Raising a lower bound with cutting planes, one fixed square at a time: 6 electrons in 5 orbitals of vinyl chloride with its C2–H6 bond stretched to 2.00 Å

Vinyl chloride (C₂H₃Cl, SMILES C=CCl, with its heavy atoms numbered from the left), with its C2–H6 bond stretched from 1.08 to 2.00 Å. Bond lengths in Å: C1–C2 1.32. We keep 6 electrons in 5 atom-centred combinations of RHF/6-31G orbitals, and freeze the other 26. They are 1 = sp(C2→H6), 2 = s(H6), 3 = p(Cl), 4 = p(C1), 5 = p(C2).

Let a_p and b_p remove an up and a down electron from orbital p, and E_pq = a_p†a_q + b_p†b_q. Then H = Σ h_pq E_pq + ½ Σ (pq|rs) (E_pq E_rs − δ_qr E_ps) is defined by these rounded integrals, with h_pq = h_qp and (pq|rs) = (qp|rs) = (rs|pq). Any others are set to zero. That can drop small repulsion integrals, apart from their mean field, which we add to h. With that and the rounding, this H is only a model of the active space. Energies are in millihartree.
h11 = −2177, h22 = −1569, h33 = −1876, h44 = −1570, h55 = −2090, h12 = −94, h34 = 5, h35 = −82, h45 = −126
(11|11) = 677, (11|22) = 321, (11|33) = 260, (11|44) = 297, (11|55) = 563, (22|22) = 637, (22|33) = 171, (22|44) = 180, (22|55) = 258, (33|33) = 538, (33|44) = 185, (33|55) = 272, (44|44) = 612, (44|55) = 332, (55|55) = 634
(12|12) = 8, (14|14) = 2, (15|15) = 57, (35|35) = 2, (45|45) = 5
(11|12) = −9, (11|35) = −6, (11|45) = −15, (22|12) = −4, (22|45) = −2, (33|12) = −7, (33|34) = 2, (33|45) = −2, (44|12) = −6, (44|34) = 3, (44|35) = −2, (44|45) = −11, (55|12) = −15, (55|35) = −5, (55|45) = −11
(13|15) = −3, (14|15) = −5

E₀ is the lowest energy of this finite-basis H for 6 electrons with total spin 0. ⟨H⟩ is linear in the moments γ_pq = ⟨E_pq⟩ and Γ(pq|rs) = ⟨E_pq E_rs⟩ − δ_qr γ_ps, the spin-free one- and two-electron reduced density matrices (RDMs). As H is real, we can take the state to be real, with γ_pq = γ_qp and Γ(pq|rs) = Γ(rs|pq) = Γ(qp|sr). Minimizing ⟨H⟩ over all values of the moments that meet a chosen set of necessary conditions is a semidefinite program, and gives a lower bound (the variational 2-RDM method, or bootstrap).

Our operators are the excitations E_pq, the triplet excitations M_pq = √6 b_p†a_q, the singlet pairs S_pq = b_q a_p + b_p a_q, the triplet pairs T_pq = √6 a_q a_p, the hole pairs S† and T†, and c_p = √2 a_p and c†. The square roots only clear fractions. Averaging a state over all directions of its spin leaves γ and Γ unchanged, so we always do so, for trial states too. Then γ and Γ determine the averages of our operators' products, through ⟨a_p†a_q⟩ = γ_pq/2, ⟨a_p†b_r†b_s a_q⟩ = [2Γ(pq|rs) + Γ(ps|rq)]/6 and ⟨a_p†a_r†a_s a_q⟩ = [Γ(pq|rs) − Γ(ps|rq)]/6, and the same with a and b exchanged.

The N-representability conditions that we impose are:
- Sum rules, two for the number of electrons and one for the total spin: Σ γ_pp = 6, Σ_r Γ(pq|rr) = 5γ_pq and Σ_r Γ(pr|rq) = −γ_pq.
- The square O†O has ⟨O†O⟩ ≥ 0 for every real combination O of the operators in a chosen basis, so that their moment matrix ⟨A†B⟩ is positive semidefinite. It has a block for each type of operator, and the constant 1 counts as type E. Complete blocks give the P (S, T), Q (S†, T†) and G (E, M) conditions.

For a cubic operator O, the three-body terms cancel in the anticommutator {O†, O} = O†O + OO†, which we take as its square. So ⟨{O†, O}⟩ ≥ 0 is one more condition on the same moments (Erdahl). Cubic operators in the basis get blocks of their own, with entries ⟨{A†, B}⟩. The blocks Ec and Ma hold the products E_pq c_r (spin 1/2) and M_pq a_r (spin 3/2), and if complete they give the T2 condition. Sc and Ta hold S_pq c_r (spin 1/2) and T_pq a_r (spin 3/2), and give T1. Not all are independent, as S_pq c_r + S_qr c_p + S_rp c_q = 0.

This H is small enough to diagonalize, so we do that first. To make a trial state, we take the main kets of the exact lowest state, and optimize and round their amplitudes. This trial state, which we don't normalize, gives an upper bound. In its kets, pq creates the singlet pair a_p†b_q† + a_q†b_p†, and pp creates a_p†b_p†.
ψ = 200|12 33 45⟩ + 122|12 33 55⟩ + 116|12 33 44⟩ + 113|11 33 45⟩ + 96|22 33 45⟩ + 84|11 33 44⟩ + 75|22 33 55⟩ + 65|11 33 55⟩ + 49|22 33 44⟩ − 37|12 34 55⟩ + 27|12 35 44⟩ + 26|15 24 33⟩ − 24|22 34 55⟩ − 20|11 34 55⟩ + 17|11 35 44⟩ + 13|22 35 44⟩ − 5|33 44 55⟩ − 4|11 22 33⟩ + 4|12 44 55⟩ + 4|14 23 55⟩ + 2|11 44 55⟩
Its energy is U ≈ −7288.031, and its correlation energy, counted from the determinant of its most occupied natural orbitals, is 84. The orbitals hold 1.04, 0.96, 1.96, 1.00 and 1.04 electrons. By the gap we mean U minus the lower bound, and by a gain or loss a rise or fall of the lower bound. We also use E₀ to judge our progress and decide when to stop.

We start with every linear and quadratic operator in the basis. The bound is then −7291.28.

Instead of enlarging the basis, we now add cutting planes: single conditions ⟨{O†, O}⟩ ≥ 0, in which O has up to 4 terms with fixed coefficients. The most violated cut on a few operators is the lowest eigenvector of their moment matrix at the minimizer. We also try 1 − θ times that matrix plus θ times the trial state's, which favours an O that nearly annihilates ψ. The eigenvectors are scaled and rounded to integers.

If the square averages to −v at the minimizer and to s in ψ, then moving the minimizer a fraction v/(v + s) of the way to ψ satisfies the cut. So its gain has the ceiling gap × v/(v + s). At each step we search the cubic operators for small sets that give a violated cut, and shortlist up to ten by cheap estimates that use ψ. We make their cuts for θ = 0, 0.5, 0.8 and 0.95, and discard any that the minimizer satisfies. We try the rest by solving again, and keep the best. Those that we show or work through are picked afterwards: the winner, and a random sample that favours cuts from the same set. Choices are made before rounding, and ties or very near ties are broken arbitrarily. Gains, losses and computed bounds follow from the rounded gaps, so a very small gain or loss shows as zero. Moments, matrix entries, weights and other diagnostics are each rounded from unrounded values, so they can disagree in the last digits, or show as zero when small. Numbers are computed in floating point unless they are called proved. Proved bounds are rounded outwards, and the windows between them come from the printed numbers, as do percentages. By the minimizer we mean the optimal moments, taken near their analytic centre if they aren't unique.

The dual solution is a certificate: it writes ⟨H⟩ as the bound plus nonnegative terms, such as weighted squares. A term's slack is its value in ψ, so the slacks add up to the gap and show where the bound, or ψ, falls short. In a tight certificate, an operator's square can therefore have a large weight only if the operator nearly annihilates ψ. A certificate's split into squares isn't unique, so squares that we quote in different places can come from different splits.

Step 1. The gap is 3.25. We try 15 cuts, and show 7.
Terms with most slack, taking at most one from each block: the square of E24 + 0.93 E15 − 0.87 E51 − 0.85 E32 + … with weight 11 has 0.9; the square of T12† − 0.23 T45† − 0.15 T35† + 0.04 T34† with weight 29 has 0.41.
The minimizer has Γ(15|51) = −0.642 (−0.627 in ψ; coefficient 57 in ⟨H⟩, counting every term with this moment) and Γ(15|42) = −0.381 (−0.363 in ψ; coefficient 0 in ⟨H⟩). For A = S15c2, B = S11c4, C = S25c1 and D = S13c2,
⟨{A†, A}⟩ = 4 − 2γ11 − 2γ22 − 2γ55 + Γ(11|22) + 2Γ(11|55) + 2Γ(15|51) + Γ(22|55) = 0.531
⟨{A†, B}⟩ = 2Γ(15|42) = −0.762, ⟨{B†, B}⟩ = 8 − 8γ11 − 4γ44 + 4Γ(11|11) + 4Γ(11|44) = 1.06
⟨{A†, C}⟩ = −2 + γ11 + γ22 + γ55 − Γ(11|55) + Γ(12|21) − Γ(15|51) − Γ(22|55) − Γ(25|52) = 0.759, ⟨{B†, C}⟩ = −2Γ(12|45) − 2Γ(15|42) = −0.93, ⟨{C†, C}⟩ = 4 − 2γ11 − 2γ22 − 2γ55 + Γ(11|22) + Γ(11|55) + 2Γ(22|55) + 2Γ(25|52) = 1.00
⟨{A†, D}⟩ = −2γ35 + 2Γ(11|35) + 2Γ(13|51) + Γ(22|35) = 0.046, ⟨{B†, D}⟩ = 2Γ(13|42) = 0.15, ⟨{C†, D}⟩ = γ35 − Γ(11|35) − Γ(13|51) − Γ(22|35) − Γ(23|52) = 0.00, ⟨{D†, D}⟩ = 4 − 2γ11 − 2γ22 − 2γ33 + Γ(11|22) + 2Γ(11|33) + 2Γ(13|31) + Γ(22|33) = 0.75
In ψ, these entries are 0.560; −0.7254, 1.058; 0.728, −0.91, 0.986; 0.036, 0.15, 0.00, 0.75.
θ | O | ⟨{O†, O}⟩ | in ψ | ceiling | gain
0 | 8A + 3B − 3C − D | −4.6 | 0.13 | 3.2 | 1.57
0.95 | 9A − 4C + 3B − D | −5.9 | 0.11 | 3.2 | 1.46
0.8 | 4 E15c4 − 2 E14c5 + 2 E24c4 − E13c4 | −1.0 | 0.22 | 2.66 | 1.07
0 | 10 M11a4 + 7 M22a4 − 4 M12a5 | −3.5 | 0.80 | 2.65 | 1.00
0.95 | 4 M54a5 + M11a4 − M12a5 + M53a4 | −0.82 | 0.069 | 3.0 | 1.22
0.95 | 18 M21a2 − 4 M41a4 + 3 M42a5 | −14 | 0.9 | 3.1 | 0.88
0 | 4 S15c2 − 2 S25c1 + S11c4 | −1.0 | 0.15 | 2.83 | 1.08
We keep the square of 8 S15c2 + 3 S11c4 − 3 S25c1 − S13c2. To see why S15c2 and S25c1 go together, note that S15c2|12 33 45⟩ = S25c1|12 33 45⟩ and S15c2|15 24 33⟩ = −2 S25c1|12 33 45⟩. In ψ, |12 33 45⟩ and |15 24 33⟩ have amplitudes 200 and 26, so they cancel in S15c2 − 0.74 S25c1. Its square averages to 0.022 in ψ, against 0.56 for S15c2 alone.

Step 2. The gap is 1.678. We try 37 cuts, and show 8.
The minimizer has Γ(11|44) = 1.077 (1.063 in ψ) and Γ(11|45) = 0.925 (0.916 in ψ; coefficient −30 in ⟨H⟩). For A = M41a2, B = M51a2 and C = M22a5,
⟨{A†, A}⟩ = 3γ44 + Γ(11|22) − 2Γ(11|44) − Γ(12|21) − Γ(14|41) − 2Γ(22|44) − Γ(24|42) = 0.000
⟨{A†, B}⟩ = 3γ45 − 2Γ(11|45) − Γ(14|51) − 2Γ(22|45) − Γ(24|52) = −0.009, ⟨{B†, B}⟩ = 3γ55 + Γ(11|22) − 2Γ(11|55) − Γ(12|21) − Γ(15|51) − 2Γ(22|55) − Γ(25|52) = 0.000
⟨{A†, C}⟩ = Γ(14|25) + 2Γ(15|24) = 0.12, ⟨{B†, C}⟩ = 3Γ(15|25) = −0.006, ⟨{C†, C}⟩ = 3γ22 − 3Γ(22|22) − Γ(22|55) − 2Γ(25|52) = 2.03
In ψ, these entries are 0.0009; 0, 0.0012; 0.0343, −0.002, 2.05.
θ | O | ⟨{O†, O}⟩ | in ψ | ceiling | gain
0 | 13A + 9B − C | −3.1 | 1.4 | 1.16 | 0.214
0.5 | 19A + 13B − C | −6.8 | 1.3 | 1.41 | 0.309
0.8 | 29A + 18B − C | −14 | 1.3 | 1.54 | 0.359
0.95 | 40A + 13B − C | −17 | 1.0 | 1.58 | 0.423
0.8 | 29 S22c1 + 26 S11c2 − S15c4 + S45c2 | −29 | 1.6 | 1.59 | 0.292
0.8 | S11c2 + S22c1 | −0.026 | 0.0024 | 1.54 | 0.132
0.95 | 25 S22c1 − S25c4 | −4.1 | 0.21 | 1.60 | 0.305
0 | 11 S44c5 − 6 S55c4 − 3 S45c3 − S24c1 | −2.5 | 0.53 | 1.38 | 0.301
We keep the square of 40 M41a2 + 13 M51a2 − M22a5.

Step 3. The gap is 1.255. We try 22 cuts, and show 9.
The minimizer has Γ(15|51) = −0.610 (−0.627 in ψ; coefficient 57 in ⟨H⟩) and Γ(12|21) = 0.750 (0.743 in ψ; coefficient 8 in ⟨H⟩). For A = M51a2 and B = M12a5,
⟨{A†, A}⟩ = 3γ55 + Γ(11|22) − 2Γ(11|55) − Γ(12|21) − Γ(15|51) − 2Γ(22|55) − Γ(25|52) = 0
⟨{A†, B}⟩ = 3Γ(15|15) = −0.0353, ⟨{B†, B}⟩ = 3γ11 − 2Γ(11|22) − 2Γ(11|55) − Γ(12|21) − Γ(15|51) + Γ(22|55) − Γ(25|52) = 0.82
In ψ, these entries are 0.00125; −0.0158, 0.80.
θ | O | ⟨{O†, O}⟩ | in ψ | ceiling | gain
0 | 19A + B | −0.52 | 0.65 | 0.56 | 0.023
0.5 | 25A + B | −0.95 | 0.79 | 0.69 | 0.027
0.8 | 30A + B | −1.3 | 1.0 | 0.71 | 0.025
0.95 | 34A + B | −1.6 | 1.2 | 0.72 | 0.023
0 | 19 M12a5 + 15 M21a5 − 4 M11a4 − 3 M21a4 | −2.5 | 2.1 | 0.68 | 0.054
0.8 | 26 M21a2 − 6 M41a4 + 5 M42a5 − M42a3 | −2.1 | 0.30 | 1.10 | 0.030
0.95 | 30 S11c2 − 5 S44c2 + 5 S55c2 − 2 S35c2 | −3.6 | 0.30 | 1.16 | 0.035
0 | 7 S44c5 + 5 S55c4 + 2 S11c4 − 2 S22c4 | −0.50 | 0.20 | 0.90 | 0.044
0.5 | 35 S22c1 − 2 S24c5 − S44c2 | −4.2 | 1.7 | 0.89 | 0.052
We keep the square of 19 M12a5 + 15 M21a5 − 4 M11a4 − 3 M21a4. Note that M21a5|11 33 45⟩ = −M12a5|22 33 45⟩. These kets have amplitudes 113 and 96 in ψ, so they cancel in M21a5 + 1.2 M12a5. Its square averages to 0.11 in ψ, against 0.65 for M21a5 alone.

Step 4. The gap is 1.201. We try 26 cuts, and show 8.
The minimizer has Γ(15|51) = −0.612 (−0.627 in ψ; coefficient 57 in ⟨H⟩) and Γ(15|15) = −0.012 (−0.005 in ψ; coefficient 57 in ⟨H⟩). For A = M51a2, B = M12a5, C = M21a5 and D = M21a4,
⟨{A†, A}⟩ = 3γ55 + Γ(11|22) − 2Γ(11|55) − Γ(12|21) − Γ(15|51) − 2Γ(22|55) − Γ(25|52) = 0.0012
⟨{A†, B}⟩ = 3Γ(15|15) = −0.0349, ⟨{B†, B}⟩ = 3γ11 − 2Γ(11|22) − 2Γ(11|55) − Γ(12|21) − Γ(15|51) + Γ(22|55) − Γ(25|52) = 0.817
⟨{A†, C}⟩ = −3Γ(25|25) = 0.0163, ⟨{B†, C}⟩ = −3Γ(12|12) = −0.700, ⟨{C†, C}⟩ = 3γ22 − 2Γ(11|22) + Γ(11|55) − Γ(12|21) − Γ(15|51) − 2Γ(22|55) − Γ(25|52) = 0.636
⟨{A†, D}⟩ = −3Γ(24|25) = −0.014, ⟨{B†, D}⟩ = 0, ⟨{C†, D}⟩ = Γ(11|45) − Γ(14|51) − 2Γ(22|45) − Γ(24|52) = 0.13, ⟨{D†, D}⟩ = 3γ22 − 2Γ(11|22) + Γ(11|44) − Γ(12|21) − Γ(14|41) − 2Γ(22|44) − Γ(24|42) = 0.81
In ψ, these entries are 0.00125; −0.0158, 0.795; 0.0111, −0.703, 0.655; −0.0006, 0, 0.109, 0.79.
θ | O | ⟨{O†, O}⟩ | in ψ | ceiling | gain
0 | 17A + 7B + 7C − D | −2.0 | 0.68 | 0.90 | 0.062
0.5 | 20A + 7B + 7C − D | −2.6 | 0.63 | 0.97 | 0.068
0.8 | 27A + 7B + 7C − D | −3.8 | 0.59 | 1.04 | 0.073
0.95 | 32A + 6B + 6C − D | −3.9 | 0.58 | 1.05 | 0.065
0.95 | 31 S11c2 − 5 S44c2 + 5 S55c2 − 2 S35c2 | −2.1 | 0.31 | 1.05 | 0.010
0.95 | 23 S22c1 − S24c5 | −1.3 | 0.26 | 1.00 | 0.035
0.95 | 27 S22c1 − S25c4 | −2.2 | 0.22 | 1.09 | 0.045
0.8 | 40 S22c1 + 8 S44c1 − 8 S55c1 + 3 S35c1 | −8.7 | 0.74 | 1.11 | 0.049
We keep the square of 27 M51a2 + 7 M12a5 + 7 M21a5 − M21a4.

Step 5. The gap is 1.128. We try 22 cuts, and show 8.
Slack in each block or other part of the certificate, leaving out any that rounds to zero: E 0.40, M 0.13, S 0.08, S† 0.26, T† 0.07, cuts 0.19.
Terms with most slack: the square of E22 − 0.9 E55 + 0.37 E12 + 0.35 E54 + … with weight 93 has 0.22; the square of S15† + 0.91 S24† + 0.81 S25† + 0.74 S14† + … with weight 13 has 0.19.
The minimizer has Γ(22|22) = 0.2016 (0.2042 in ψ) and Γ(14|25) = 0.028 (0.015 in ψ; coefficient 0 in ⟨H⟩). For A = S22c1 and B = S25c4,
⟨{A†, A}⟩ = 8 − 4γ11 − 8γ22 + 4Γ(11|22) + 4Γ(22|22) = −0.0001
⟨{A†, B}⟩ = 2Γ(14|25) = 0.056, ⟨{B†, B}⟩ = 4 − 2γ22 − 2γ44 − 2γ55 + Γ(22|44) + 2Γ(22|55) + 2Γ(25|52) + Γ(44|55) = 0.914
In ψ, these entries are 0.0012; 0.0297, 0.95.
θ | O | ⟨{O†, O}⟩ | in ψ | ceiling | gain
0 | 14A − B | −0.67 | 0.35 | 0.74 | 0.017
0.5 | 18A − B | −1.1 | 0.27 | 0.91 | 0.027
0.8 | 23A − B | −1.7 | 0.22 | 1.00 | 0.034
0.95 | 27A − B | −2.2 | 0.22 | 1.03 | 0.036
0.95 | 24 M11a2 + 6 M52a5 − 5 M51a4 + M42a3 | −2.8 | 0.67 | 0.91 | 0.107
0.8 | 19 M11a2 + 4 M52a5 − 3 M51a4 | −1.5 | 1.3 | 0.60 | 0.039
0.95 | 22 S22c1 − S24c5 | −1.2 | 0.24 | 0.94 | 0.026
0 | 24 S22c1 + S45c2 | −1.9 | 1.1 | 0.71 | 0.017
We keep the square of 24 M11a2 + 6 M52a5 − 5 M51a4 + M42a3. Note that M11a2|15 24 33⟩ = −M52a5|12 33 45⟩. These kets have amplitudes 26 and 200 in ψ, so they cancel in M11a2 + 0.13 M52a5. Its square averages to 0.010 in ψ, against 0.030 for M11a2 alone.

Step 6. The gap is 1.021. We try 21 cuts, and show 8.
For A = S22c1, B = S11c2 and C = S25c4,
⟨{A†, A}⟩ = 8 − 4γ11 − 8γ22 + 4Γ(11|22) + 4Γ(22|22) = 0.0006
⟨{A†, B}⟩ = 4γ12 − 4Γ(11|12) − 4Γ(12|22) = −0.0051, ⟨{B†, B}⟩ = 8 − 8γ11 − 4γ22 + 4Γ(11|11) + 4Γ(11|22) = 0.001
⟨{A†, C}⟩ = 2Γ(14|25) = 0.055, ⟨{B†, C}⟩ = −2Γ(14|15) = −0.02, ⟨{C†, C}⟩ = 4 − 2γ22 − 2γ44 − 2γ55 + Γ(22|44) + 2Γ(22|55) + 2Γ(25|52) + Γ(44|55) = 0.96
In ψ, these entries are 0.0012; 0, 0.0012; 0.0297, −0.0026, 0.95.
θ | O | ⟨{O†, O}⟩ | in ψ | ceiling | gain
0 | 15A + 10B − C | −1.6 | 0.50 | 0.78 | 0.015
0.5 | 19A + 12B − C | −2.6 | 0.49 | 0.86 | 0.018
0.8 | 23A + 11B − C | −3.3 | 0.42 | 0.91 | 0.024
0.95 | 27A + 4B − C | −2.5 | 0.26 | 0.92 | 0.033
0.95 | 18 M24a5 + 4 M23a4 − 3 M21a2 − 2 M14a5 | −1.5 | 0.13 | 0.94 | 0.016
0.8 | 22 S11c2 + 13 S22c1 − S14c5 | −3.3 | 0.44 | 0.90 | 0.020
0.8 | S11c2 + S22c1 | −0.0081 | 0.0024 | 0.79 | 0.008
0.8 | 24 S22c1 − S25c4 | −1.3 | 0.21 | 0.88 | 0.019
We keep the square of 27 S22c1 + 4 S11c2 − S25c4.

Step 7. The gap is 0.988. We try 20 cuts, and show 8.
The minimizer has Γ(35|54) = 0.294 (0.288 in ψ; coefficient 0 in ⟨H⟩). For A = S44c5, B = S45c3 and C = S24c1,
⟨{A†, A}⟩ = 8 − 8γ44 − 4γ55 + 4Γ(44|44) + 4Γ(44|55) = 0.05867
⟨{A†, B}⟩ = 2γ34 − 2Γ(34|44) + 2Γ(35|54) = 0.4023, ⟨{B†, B}⟩ = 4 − 2γ33 − 2γ44 − 2γ55 + Γ(33|44) + Γ(33|55) + 2Γ(44|55) + 2Γ(45|54) = 2.728
⟨{A†, C}⟩ = 2Γ(15|24) = 0.0278, ⟨{B†, C}⟩ = Γ(13|25) = 0.007, ⟨{C†, C}⟩ = 4 − 2γ11 − 2γ22 − 2γ44 + Γ(11|22) + Γ(11|44) + 2Γ(22|44) + 2Γ(24|42) = 0.54
In ψ, these entries are 0.05822; 0.3927, 2.7292; 0.0195, 0.001, 0.554.
θ | O | ⟨{O†, O}⟩ | in ψ | ceiling | gain
0 | 20A − 3B − C | −0.79 | 0.51 | 0.60 | 0.017
0.8 | 21A − 3B − C | −0.85 | 0.50 | 0.62 | 0.017
0.95 | 27A − 4B − C | −1.4 | 0.80 | 0.63 | 0.021
0.95 | 40 S11c2 − 2 S15c4 − S24c5 − S44c1 | −2.5 | 0.87 | 0.73 | 0.008
0.95 | 20 S11c2 − S15c4 | −0.20 | 0.22 | 0.47 | 0.001
0 | 29 S11c2 − 2 S15c4 − S44c1 | −1.5 | 1.7 | 0.46 | 0.007
0 | 27 S44c5 − 4 S45c3 − S14c2 | −1.5 | 0.68 | 0.68 | 0.012
0.8 | 21 S44c5 − 3 S45c3 − 2 S24c1 − S22c5 | −1.1 | 0.39 | 0.73 | 0.013
We keep the square of 27 S44c5 − 4 S45c3 − S24c1. Note that S44c5|12 35 44⟩ = S45c3|12 33 45⟩. These kets have amplitudes 27 and 200 in ψ, so they cancel in S44c5 − 0.14 S45c3. Its square averages to 0.0018 in ψ, against 0.058 for S44c5 alone.

Step 8. The gap is 0.967. We try 17 cuts, and show 8.
The minimizer has Γ(14|24) = −0.011 (−0.001 in ψ; coefficient 0 in ⟨H⟩). For A = S22c1, B = S11c2, C = S44c2 and D = S55c2,
⟨{A†, A}⟩ = 8 − 4γ11 − 8γ22 + 4Γ(11|22) + 4Γ(22|22) = 0.0020
⟨{A†, B}⟩ = 4γ12 − 4Γ(11|12) − 4Γ(12|22) = −0.00318, ⟨{B†, B}⟩ = 8 − 8γ11 − 4γ22 + 4Γ(11|11) + 4Γ(11|22) = 0.00158
⟨{A†, C}⟩ = −4Γ(14|24) = 0.045, ⟨{B†, C}⟩ = 4Γ(14|14) = −0.014, ⟨{C†, C}⟩ = 8 − 4γ22 − 8γ44 + 4Γ(22|44) + 4Γ(44|44) = 1.06
⟨{A†, D}⟩ = −4Γ(15|25) = 0.033, ⟨{B†, D}⟩ = 4Γ(15|15) = −0.030, ⟨{C†, D}⟩ = 4Γ(45|45) = 1.086, ⟨{D†, D}⟩ = 8 − 4γ22 − 8γ55 + 4Γ(22|55) + 4Γ(55|55) = 1.34
In ψ, these entries are 0.0012; 0, 0.00120; 0.004, −0.0152, 1.07; 0.0027, −0.021, 1.094, 1.32.
θ | O | ⟨{O†, O}⟩ | in ψ | ceiling | gain
0 | 20A + 18B − 3C + 2D | −2.5 | 2.5 | 0.48 | 0.007
0.5 | 10B + 10A − C + D | −0.61 | 0.30 | 0.65 | 0.010
0.8 | 15B + 11A − C + D | −1.0 | 0.41 | 0.69 | 0.010
0.95 | 40B + 14A − C + D | −2.0 | 1.9 | 0.50 | 0.002
0.5 | 28 M41a2 − 7 M54a5 − 5 M44a5 − M11a4 | −2.1 | 0.60 | 0.75 | 0.003
0.8 | S11c2 + S22c1 | −0.0028 | 0.0024 | 0.52 | 0.002
0.5 | 36 S11c2 + 36 S22c1 + S35c2 | −4.6 | 4.0 | 0.52 | 0.003
0 | 40 S44c5 − 6 S45c3 − 2 S15c2 + S22c5 | −1.3 | 4.1 | 0.233 | 0.003
We keep the square of 10 S11c2 + 10 S22c1 − S44c2 + S55c2.

Step 9. The gap is 0.957. We try 20 cuts, and show 6.
The minimizer has Γ(14|25) = 0.026 (0.015 in ψ; coefficient 0 in ⟨H⟩). For A = S22c1, B = S25c4 and C = S44c1,
⟨{A†, A}⟩ = 8 − 4γ11 − 8γ22 + 4Γ(11|22) + 4Γ(22|22) = 0.002691
⟨{A†, B}⟩ = 2Γ(14|25) = 0.05231, ⟨{B†, B}⟩ = 4 − 2γ22 − 2γ44 − 2γ55 + Γ(22|44) + 2Γ(22|55) + 2Γ(25|52) + Γ(44|55) = 0.962
⟨{A†, C}⟩ = 4Γ(24|24) = −0.03214, ⟨{B†, C}⟩ = −2Γ(12|45) − 2Γ(15|42) = −0.924, ⟨{C†, C}⟩ = 8 − 4γ11 − 8γ44 + 4Γ(11|44) + 4Γ(44|44) = 1.273
In ψ, these entries are 0.001198; 0.02971, 0.951; −0.0208, −0.910, 1.26.
θ | O | ⟨{O†, O}⟩ | in ψ | ceiling | gain
0 | 18A − 2B − C | −0.31 | 0.42 | 0.41 | 0.004
0.5 | 24A − 2B − C | −0.50 | 0.26 | 0.63 | 0.007
0.8 | 40A − 2B − C | −0.068 | 0.25 | 0.205 | 0.000
0.8 | 40 M41a2 + M11a5 | −0.75 | 0.76 | 0.48 | 0.006
0.8 | 20 M41a2 − 5 M44a5 − M43a4 | −1.5 | 0.12 | 0.89 | 0.006
0.8 | 11 M41a2 + 10 M51a2 − 3 M54a5 − 2 M44a5 | −0.78 | 0.092 | 0.86 | 0.006
We keep the square of 24 S22c1 − 2 S25c4 − S44c1.

Step 10. The gap is 0.950. We try 14 cuts, and show 7.
The minimizer has Γ(12|54) = 0.670 (0.689 in ψ; coefficient 0 in ⟨H⟩) and Γ(12|45) = 0.825 (0.817 in ψ; coefficient 0 in ⟨H⟩). For A = S11c4, B = S22c4, C = S12c5 and D = S14c2,
⟨{A†, A}⟩ = 8 − 8γ11 − 4γ44 + 4Γ(11|11) + 4Γ(11|44) = 1.0767
⟨{A†, B}⟩ = 4Γ(12|12) = 0.93746, ⟨{B†, B}⟩ = 8 − 8γ22 − 4γ44 + 4Γ(22|22) + 4Γ(22|44) = 0.8608
⟨{A†, C}⟩ = 2Γ(12|45) = 1.6496, ⟨{B†, C}⟩ = 2Γ(12|54) = 1.3402, ⟨{C†, C}⟩ = 4 − 2γ11 − 2γ22 − 2γ55 + 2Γ(11|22) + Γ(11|55) + 2Γ(12|21) + Γ(22|55) = 2.998
⟨{A†, D}⟩ = 2γ12 − 2Γ(11|12) + 2Γ(14|42) = −0.0734, ⟨{B†, D}⟩ = 2γ12 − 2Γ(12|22) − 2Γ(12|44) − 2Γ(14|42) = 0.0805, ⟨{C†, D}⟩ = γ45 − Γ(11|45) − Γ(14|51) + Γ(24|52) = −0.003, ⟨{D†, D}⟩ = 4 − 2γ11 − 2γ22 − 2γ44 + Γ(11|22) + 2Γ(11|44) + 2Γ(14|41) + Γ(22|44) = 1.007
In ψ, these entries are 1.0582; 0.93740, 0.8742; 1.6349, 1.3784, 3.003; −0.0757, 0.0760, −0.001, 0.993.
θ | O | ⟨{O†, O}⟩ | in ψ | ceiling | gain
0 | 21A − 17B − 4C + 3D | −1.0 | 2.5 | 0.271 | 0.006
0.5 | 22A − 18B − 4C + 3D | −1.1 | 2.5 | 0.290 | 0.006
0.8 | 23A − 19B − 4C + 3D | −1.0 | 2.7 | 0.257 | 0.005
0 | 36 M12a5 + 30 M21a5 − 7 M11a4 − 5 M21a4 | −0.71 | 7.3 | 0.084 | 0.005
0.95 | 40 M41a2 + M11a5 | −0.13 | 0.76 | 0.139 | 0.001
0 | 20 M21a2 − 5 M41a4 + 4 M42a5 − M42a3 | −0.43 | 0.27 | 0.58 | 0.004
0.5 | 40 S11c2 − 9 S44c2 + 9 S55c2 − 4 S35c2 | −2.6 | 1.3 | 0.63 | 0.003
We keep the square of 22 S11c4 − 18 S22c4 − 4 S12c5 + 3 S14c2. Note that (S22c4)†|11 33 45⟩ = (S11c4)†|22 33 45⟩. These kets have amplitudes 113 and 96 in ψ, so they cancel in the adjoint of S22c4 − 1.2 S11c4. Its square averages to 0.15 in ψ, against 0.87 for S22c4 alone.

Step 11. The gap is 0.944. We try 18 cuts, and show 5.
The minimizer has Γ(11|55) = 1.051 (1.055 in ψ) and Γ(12|45) = 0.824 (0.817 in ψ; coefficient 0 in ⟨H⟩). For A = S22c5, B = S11c5, C = S14c2 and D = S11c4,
⟨{A†, A}⟩ = 8 − 8γ22 − 4γ55 + 4Γ(22|22) + 4Γ(22|55) = 1.0841
⟨{A†, B}⟩ = 4Γ(12|12) = 0.93707, ⟨{B†, B}⟩ = 8 − 8γ11 − 4γ55 + 4Γ(11|11) + 4Γ(11|55) = 0.85437
⟨{A†, C}⟩ = −2Γ(12|45) − 2Γ(15|42) = −0.9270, ⟨{B†, C}⟩ = 2Γ(14|52) = −0.7427, ⟨{C†, C}⟩ = 4 − 2γ11 − 2γ22 − 2γ44 + Γ(11|22) + 2Γ(11|44) + 2Γ(14|41) + Γ(22|44) = 1.013
⟨{A†, D}⟩ = 0, ⟨{B†, D}⟩ = −4γ45 + 4Γ(11|45) = 0.1666, ⟨{C†, D}⟩ = 2γ12 − 2Γ(11|12) + 2Γ(14|42) = −0.0754, ⟨{D†, D}⟩ = 8 − 8γ11 − 4γ44 + 4Γ(11|11) + 4Γ(11|44) = 1.077
In ψ, these entries are 1.0597; 0.9374, 0.8727; −0.9095, −0.7553, 0.993; 0, 0.1449, −0.076, 1.058.
θ | O | ⟨{O†, O}⟩ | in ψ | ceiling | gain
0 | 18A − 16B + 5C + 3D | −1.1 | 2.1 | 0.32 | 0.022
0.5 | 7A − 6B + 2C + D | −0.14 | 0.25 | 0.34 | 0.017
0.95 | 39 M11a4 + 30 M22a4 − 10 M12a5 − 2 M21a3 | −0.25 | 0.82 | 0.221 | 0.000
0 | 10 M41a2 − 4 M12a4 − 4 M21a4 + M21a5 | −0.38 | 0.22 | 0.60 | 0.005
0.8 | 26 M41a2 − M12a4 − M22a5 | −0.18 | 0.12 | 0.57 | 0.002
We keep the square of 18 S22c5 − 16 S11c5 + 5 S14c2 + 3 S11c4.

Steps 12 to 16, showing only what we keep:
step | gap | θ | O | ⟨{O†, O}⟩ | in ψ | ceiling | gain
12 | 0.922 | 0 | 12 M21a4 + 10 M12a4 + 2 M11a5 + M11a4 | −0.27 | 0.47 | 0.34 | 0.014
13 | 0.908 | 0.5 | 20 S11c2 − S14c5 | −0.72 | 0.25 | 0.67 | 0.008
14 | 0.900 | 0.5 | 20 S44c5 − 3 S45c3 + S12c4 − S22c5 | −0.48 | 0.41 | 0.49 | 0.020
15 | 0.880 | 0 | 20 M21a2 − 5 M41a4 + 4 M42a5 − M42a3 | −0.71 | 0.27 | 0.64 | 0.012
16 | 0.868 | 0.5 | 40 M41a2 − 2 M12a4 − 2 M22a5 − M12a5 | −1.6 | 0.78 | 0.58 | 0.009

With 16 cuts, the bound is −7288.890 and the gap is 0.859. We stop here to keep the program small. These are the cuts' weights in the final certificate, and what each is now worth:
step | gain when added | weight now | loss if removed now
1 | 1.57 | 0 | 0.000
2 | 0.423 | 0.0044 | 0.002
3 | 0.054 | 0 | 0.000
4 | 0.073 | 0.020 | 0.053
5 | 0.107 | 0.086 | 0.156
6 | 0.033 | 0.018 | 0.005
7 | 0.021 | 0 | 0.000
8 | 0.010 | 0.086 | 0.045
9 | 0.007 | 0 | 0.000
10 | 0.006 | 0 | 0.000
11 | 0.022 | 0.034 | 0.035
12 | 0.014 | 0.10 | 0.022
13 | 0.008 | 0 | 0.000
14 | 0.020 | 0.059 | 0.020
15 | 0.012 | 0.024 | 0.015
16 | 0.009 | 0.0093 | 0.009
Putting the cuts' terms into the basis instead (36 more operators), so that the solver can choose the coefficients, leaves a gap of 0.686.

For comparison, we can always take the most violated cut that we find, with θ = 0. To offset the factors √6, we divide the violations in blocks Ma and Ta by 1.5 before comparing them. That gives these cuts and gaps: 8 S15c2 + 3 S11c4 − 3 S25c1 − S13c2 → 1.678; 13 S22c1 + 12 S11c2 − 2 S15c4 + S45c2 → 1.517; 9 S11c2 + 8 S22c1 − 2 S15c4 − S44c2 → 1.349; 11 S22c5 − 9 S11c5 + 5 S24c1 + 2 S11c4 → 1.276; 9 S22c1 + 3 S44c1 − 3 S55c1 + S35c1 → 1.255; 9 S22c1 − S44c1 + S45c2 → 1.222; 10 S44c5 + 7 S55c4 + 6 S24c1 − 5 S14c2 → 1.211; 26 M11a2 + 5 M52a5 − 4 M51a4 + M41a3 → 1.179; 32 S11c2 − 10 S44c2 + 9 S55c2 − 4 S35c2 → 1.165; 20 S44c5 − 3 S45c3 − 2 S14c2 − S22c5 → 1.094. After as many cuts, the search above had 0.944.

Completing every cubic block would leave a gap of 0.152.

The sum-of-squares certificate for the conditions that we chose, rounded to rational numbers and verified in exact arithmetic, proves E₀ ≥ −7288.891.

With the trial state, we have proved −7288.891 ≤ E₀ ≤ −7288.031, a window of 0.860, or 1.0% of ψ's correlation energy. Our earlier diagonalization gave E₀ ≈ −7288.099, so the lower bound is off by 0.792 and the upper by 0.068.